Checking a proposed bound for nine Pauli strings on four qubits

Each site has a spin ½ with Pauli matrices X, Y, Z, and a string is a product of these. A bound on the lowest eigenvalue E₀ is claimed by adding the numbered lines. Is the proof sound, and is the claim true?
  (a) H = 2X₂ − 2Z₄ − 2X₁X₂ − Z₂Z₃ + X₂Y₃ − Z₂Z₄ − 2X₃Z₄ + Z₁X₂X₄ − 2Z₁X₃Z₄
    (1) −Z₂Z₄ ≥ −1
    (2) −2X₁X₂ − Z₂Z₃ + Z₁X₂X₄ − 2Z₁X₃Z₄ ≥ −√10, as these anticommute
    (3) X₂Y₃ − 2X₃Z₄ ≥ −√5, as these anticommute
    (4) −2Z₄ ≥ −2
    Claim: E₀ ≥ −3 − √5 − √10
  (b) H = −3X₂ − Z₄ − 3X₁X₂ + 3Z₂Z₃ − X₂Y₃ − 2Z₂Z₄ + 2X₃Z₄ − 2Z₁X₂X₄ − 2Z₁X₃Z₄
    (1) −3X₂ − X₂Y₃ − 2Z₂Z₄ ≥ −√14, as these anticommute
    (2) −3X₁X₂ + 3Z₂Z₃ − 2Z₁X₂X₄ − 2Z₁X₃Z₄ ≥ −√26, as these anticommute
    (3) 2X₃Z₄ ≥ −2
    (4) −Z₄ ≥ −1
    Claim: E₀ ≥ −3 − √14 − √26
  (c) H = −X₂ + 3Z₄ + X₁X₂ − 2Z₂Z₃ − X₂Y₃ + Z₂Z₄ + 3X₃Z₄ + Z₁X₂X₄ − 2Z₁X₃Z₄
    (1) −X₂ + Z₂Z₄ ≥ −√2, as these anticommute
    (2) X₁X₂ − 2Z₂Z₃ + Z₁X₂X₄ − 2Z₁X₃Z₄ ≥ −√10, as these anticommute
    (3) −X₂Y₃ + 3X₃Z₄ ≥ −√10, as these anticommute
    (4) 3Z₄ ≥ −3
    Claim: E₀ ≥ −3 − √2 − 2√10

Proved bounds are rounded outwards (lower ones down, upper ones up). Percentages come from the rounded numbers as printed.

(a) Line by line:
(1) (−Z₂Z₄)² = 1, so the minimum is −1.
(2) (−2X₁X₂ − Z₂Z₃ + Z₁X₂X₄ − 2Z₁X₃Z₄)² = 10, so the minimum is −√10.
(3) (X₂Y₃ − 2X₃Z₄)² = 5, so the minimum is −√5.
(4) (−2Z₄)² = 4, so the minimum is −2.
The left sides add up to H − (2X₂), not to H. With the missing term bounded by its size, the argument proves only E₀ ≥ −1 − √10 − √5 − 2 − 2 = −5 − √5 − √10 ≥ −10.3984, against the claimed −3 − √5 − √10 ≈ −8.3983.

For an upper bound, start from the state with Z₁ = X₃ = Z₄ = 1, X₂ = −1. With c = cos θ and s = sin θ, U = exp(iθG/2) has U†PU = cP + i·sPG if P anticommutes with G. Apply U in turn for
  G = Y₁X₂X₃Z₄, c₁ = 21/29, s₁ = −20/29
  G = Y₂Z₄, c₂ = 24/25, s₂ = −7/25
  G = X₂Z₃Z₄, c₃ = 24/25, s₃ = 7/25
Only products of the fixed strings have nonzero means in the starting state, so ⟨X₂⟩ = −c₂ = −24/25, ⟨Z₄⟩ = 1, ⟨X₁X₂⟩ = −s₁c₂ = 96/145, ⟨Z₂Z₃⟩ = ⟨Z₁X₂X₄⟩ = 0, ⟨X₂Y₃⟩ = −s₃ = −7/25, ⟨Z₂Z₄⟩ = −s₂c₃ = 168/625, ⟨X₃Z₄⟩ = c₃ = 24/25, ⟨Z₁X₃Z₄⟩ = c₁c₃ = 504/725. This gives ⟨H⟩ = 2·(−24/25) − 2 − 2·(96/145) − 7/25 − 168/625 − 2·(24/25) − 2·(504/725) ≤ −9.1032. That is below the claimed bound, so the claim is false.

Hence −10.3984 ≤ E₀ ≤ −9.1032, a gap of 14% of the trial energy's depth below the spectrum's mean (at 0). Numerically (uncertified) E₀ ≈ −9.3205, so the lower bound has 83% of the slack.

(b) Line by line:
(1) X₂ and X₂Y₃ commute, and leave the cross term 2(−3X₂)(−X₂Y₃) = 6Y₃. The square is 14 + 6Y₃, so the minimum is −2√5, not −√14.
(2) (−3X₁X₂ + 3Z₂Z₃ − 2Z₁X₂X₄ − 2Z₁X₃Z₄)² = 26, so the minimum is −√26.
(3) (2X₃Z₄)² = 4, so the minimum is −2.
(4) (−Z₄)² = 1, so the minimum is −1.
The left sides add up to H. With line (1) corrected, the argument proves only E₀ ≥ −2√5 − √26 − 2 − 1 = −3 − 2√5 − √26 ≥ −12.5712, against the claimed −3 − √14 − √26 ≈ −11.8407.

For an upper bound, start from the state with X₁ = X₂ = Z₄ = 1, X₃ = −1. Apply U in turn for
  G = Y₁X₂X₃Z₄, c₁ = 4/5, s₁ = 3/5
  G = Y₂Z₃, c₂ = 24/25, s₂ = −7/25
  G = Y₂Z₄, c₃ = 24/25, s₃ = 7/25
  G = Z₁X₂X₃Y₄, c₄ = 24/25, s₄ = 7/25
Then ⟨X₂⟩ = c₂c₃ = 576/625, ⟨Z₄⟩ = c₄ = 24/25, ⟨X₁X₂⟩ = c₁c₂c₃c₄ = 55296/78125, ⟨Z₂Z₃⟩ = s₂c₃ = −168/625, ⟨X₂Y₃⟩ = 0, ⟨Z₂Z₄⟩ = c₂s₃ = 168/625, ⟨X₃Z₄⟩ = −c₂c₄ = −576/625, ⟨Z₁X₂X₄⟩ = c₂s₄ = 168/625, ⟨Z₁X₃Z₄⟩ = s₁c₂c₄ = 1728/3125. This gives ⟨H⟩ = −3·(576/625) − 24/25 − 3·(55296/78125) + 3·(−168/625) − 2·(168/625) + 2·(−576/625) − 2·(168/625) − 2·(1728/3125) ≤ −10.6788. That does not contradict the claim.

On any set of mutually anticommuting strings P, Σ⟨P⟩² ≤ 1, because the operator Σ⟨P⟩P has the mean Σ⟨P⟩² and squares to that same number. These inequalities can be added with weights. The weighted sets
  2 × {Z₄, Z₁X₂X₄}
  7 × {X₂, Z₂Z₄}
  2 × {Z₂Z₃, X₃Z₄, Z₁X₂X₄}
  3 × {X₂Y₃, X₃Z₄}
  9 × {X₁X₂, Z₂Z₃, Z₁X₂X₄, Z₁X₃Z₄}
add up to 7⟨X₂⟩² + 2⟨Z₄⟩² + 9⟨X₁X₂⟩² + 11⟨Z₂Z₃⟩² + 3⟨X₂Y₃⟩² + 7⟨Z₂Z₄⟩² + 5⟨X₃Z₄⟩² + 13⟨Z₁X₂X₄⟩² + 9⟨Z₁X₃Z₄⟩² ≤ 23. By Cauchy–Schwarz, with each squared coupling divided by its coefficient in that sum,
  ⟨H⟩² ≤ 23·(9/7 + 1/2 + 9/9 + 9/11 + 1/3 + 4/7 + 4/5 + 4/13 + 4/9) = 12558391/90090,
so E₀ ≥ −11.8068. The claim is true, though its proof was not sound.

Hence −11.8068 ≤ E₀ ≤ −10.6788, a gap of 11% of the trial energy's depth below the spectrum's mean (at 0). Numerically E₀ ≈ −11.0898, so the lower bound has 64% of the slack.

(c) Line by line:
(1) (−X₂ + Z₂Z₄)² = 2, so the minimum is −√2.
(2) (X₁X₂ − 2Z₂Z₃ + Z₁X₂X₄ − 2Z₁X₃Z₄)² = 10, so the minimum is −√10.
(3) (−X₂Y₃ + 3X₃Z₄)² = 10, so the minimum is −√10.
(4) (3Z₄)² = 9, so the minimum is −3.
The left sides add up to H. So the proof is sound, and E₀ ≥ −3 − √2 − 2√10 ≥ −10.7388.

For an upper bound, start from the state with Z₁ = Z₄ = −1, X₂ = X₃ = 1. Apply U in turn for
  G = Y₂Z₄, c₁ = 21/29, s₁ = −20/29
  G = Z₂Y₃Z₄, c₂ = 24/25, s₂ = −7/25
  G = Y₁X₂X₃Z₄, c₃ = 12/13, s₃ = 5/13
Then ⟨X₂⟩ = c₁c₂ = 504/725, ⟨Z₄⟩ = −1, ⟨X₁X₂⟩ = −c₂s₃ = −24/65, ⟨Z₂Z₃⟩ = −s₂ = 7/25, ⟨X₂Y₃⟩ = ⟨Z₁X₂X₄⟩ = 0, ⟨Z₂Z₄⟩ = s₁c₃ = −240/377, ⟨X₃Z₄⟩ = −c₂ = −24/25, ⟨Z₁X₃Z₄⟩ = c₂c₃ = 288/325. This gives ⟨H⟩ = −504/725 + 3·(−1) − 24/65 − 2·(7/25) − 240/377 + 3·(−24/25) − 2·(288/325) ≤ −9.9133.

Hence −10.7388 ≤ E₀ ≤ −9.9133, a gap of 8.3% of the trial energy's depth below the spectrum's mean (at 0). Numerically E₀ ≈ −10.1247, so the lower bound has 74% of the slack.